The equation of state of the Hubbard model on the diamond chain

Spin-½ electrons move on an infinite one-dimensional lattice with sites A, B and C in each cell. Each cell's bonds, with the far end's cell offset in brackets, are A–B, A–C, B–A(1), C–A(1). Coordination numbers are 4 for A, and 2 for B and C.

  H = −Σ_bonds t T_ij + Σ_sites U d_i,

with T_ij = Σ_σ (c†_iσ c_jσ + h.c.), n_i = n_i↑ + n_i↓ and d_i = n_i↑ n_i↓. Here t = 1 and U = 5. Let e(n) be the ground-state energy per site at n electrons per site. What do bounds on it prove about the chemical potential, the charge gap at n = 1 and phase separation?

Bounds are rounded outwards (lower ones down, upper ones up), the lines' intercepts down and trial values Φ up. Percentages come from the printed numbers.

Lower bounds come from Anderson's argument. In a symmetry-averaged state equivalent terms have equal means, so one cell of H − μ Σ n_i has the same mean as any cluster operator h with the same total coefficient for each type of term. That mean is at least the lowest level of h over all particle numbers. The equivalent sites are B ~ C. The coefficients are optimized on the sites A0 B0 C0 A1, and then on A0 B0 C0 A1 B1 C1 A2 B2, there with T_ij and S_i·S_j allowed on further pairs (S_i the spin at i), in 21 s a point. Sites are named by position, so B1 is site B of cell 1. Upper bounds are from matrix-product states of bond dimension up to 56. The gap between the two is given relative to the energy that the upper bound gains over uncorrelated sites, filled at random so as to minimize just the on-site terms.

At n = 1, with sites numbered from 1 as listed, the coefficients on four sites, at μ = 2.5, round to
  h = −4(T_12 + T_13 + T_24 + T_34)/4 + 5(d_1 + d_4)/2 + 10(d_2 + d_3)/2 − 2.5(n_1 + n_4)/2 − 5(n_2 + n_3)/2.
With 0, 1, 2, … electrons the lowest levels are about 0.00, −3.97, −7.36, −8.74, −9.677, −8.74, −7.36, −3.97, 0.00. The proved minimum gives e ≥ [−9.6766 + 2.5 × 3]/3 ≥ −0.726.

The table's other lower bounds, including all those on 8 sites, come from separate certificates that are not shown. Unless stated otherwise, what follows uses the better lower bound in each row. Each certificate holds at every density, as a line of slope μ below e(n).
n | lower bound, 4 sites | lower bound, 8 sites | upper bound | uncorrelated sites | gap | the better bound's line
1/6 | −0.472 | −0.457 | −0.441 | 0 | 3.6% | −0.044 − 2.481n
1/3 | −0.861 | −0.796 | −0.759 | 0 | 4.9% | −0.303 − 1.48n
1/2 | −1.152 | −0.950 | −0.901 | 0 | 5.4% | −0.85 − 0.201n
2/3 | −1.016 | −0.920 | −0.882 | 0 | 4.3% | −1.47 + 0.825n
5/6 | −0.877 | −0.773 | −0.721 | 0 | 7.2% | −1.523 + 0.9n
1 | −0.726 | −0.559 | −0.533 | 0 | 4.9% | −3.059 + 2.5n
7/6 | −0.043 | 0.060 | 0.114 | 0.833 | 7.5% | −4.724 + 4.1n
Exactly, e(0) = 0 and e(2) = 5.

Since e is convex, its slopes on either side of n lie between those of any chords to a lower and a higher density. The best chords give:
  n = 1/6: μ ≥ (−0.457 − 0)/(1/6) ≥ −2.75 and μ ≤ (−0.759 + 0.457)/(1/6) ≤ −1.81
  n = 1/3: μ ≥ (−0.796 + 0.441)/(1/6) ≥ −2.13 and μ ≤ (−0.901 + 0.796)/(1/6) ≤ −0.63
  n = 1/2: μ ≥ (−0.950 + 0.759)/(1/6) ≥ −1.15 and μ ≤ (−0.882 + 0.950)/(1/6) ≤ 0.41
  n = 2/3: μ ≥ (−0.920 + 0.901)/(1/6) ≥ −0.12 and μ ≤ (−0.533 + 0.920)/(1/3) ≤ 1.17
  n = 5/6: μ ≥ (−0.773 + 0.882)/(1/6) ≥ 0.65 and μ ≤ (−0.533 + 0.773)/(1/6) ≤ 1.44
  n = 1: μ ≥ (−0.559 + 0.721)/(1/6) ≥ 0.97 and μ ≤ (0.114 + 0.559)/(1/6) ≤ 4.04
  n = 7/6: μ ≥ (0.060 + 0.533)/(1/6) ≥ 3.55 and μ ≤ (5 − 0.060)/(5/6) ≤ 5.93
The charge gap at n = 1, the jump of the slope, is at most 4.04 − 0.97 = 3.07. Chords cannot show that it is positive.

If two densities coexist, e is linear between them. That rules out these pairs, and any that enclose them:
  0 and 1/3: mixed with weights 1/2 and 1/2, they have energy at least −0.398, but e(1/6) ≤ −0.441;
  1/6 and 1/2: mixed with weights 1/2 and 1/2, they have energy at least −0.704, but e(1/3) ≤ −0.759;
  1/3 and 2/3: mixed with weights 1/2 and 1/2, they have energy at least −0.858, but e(1/2) ≤ −0.901;
  1/2 and 5/6: mixed with weights 1/2 and 1/2, they have energy at least −0.862, but e(2/3) ≤ −0.882;
  5/6 and 7/6: mixed with weights 1/2 and 1/2, they have energy at least −0.357, but e(1) ≤ −0.533;
  1 and 2: mixed with weights 5/6 and 1/6, they have energy at least 0.367, but e(7/6) ≤ 0.114.

At a given μ the density minimizes e − μn. A line a + sn and a trial value Φ of e − μn then require a + (s − μ)n ≤ Φ.
  At μ = −1 the state with n = 1/3 reaches −0.425, so n ≥ (−0.425 + 0.044)/(−2.481 + 1) ≥ 0.25 and n ≤ (−0.425 + 0.850)/(−0.201 + 1) ≤ 0.54.
  At μ = 0 the state with n = 1/2 reaches −0.901, so n ≥ (−0.901 + 0.303)/(−1.48) ≥ 0.40 and n ≤ (−0.901 + 1.470)/0.825 ≤ 0.69.
  At μ = 1.5 the state with n = 1 reaches −2.033, so n ≥ (−2.033 + 1.523)/(0.9 − 1.5) ≥ 0.85 and n ≤ (−2.033 + 3.059)/(2.5 − 1.5) ≤ 1.03.
  At μ = 3 the state with n = 1 reaches −3.533, so n ≥ (−3.533 + 1.523)/(0.9 − 3) ≥ 0.95 and n ≤ (−3.533 + 4.724)/(4.1 − 3) ≤ 1.09.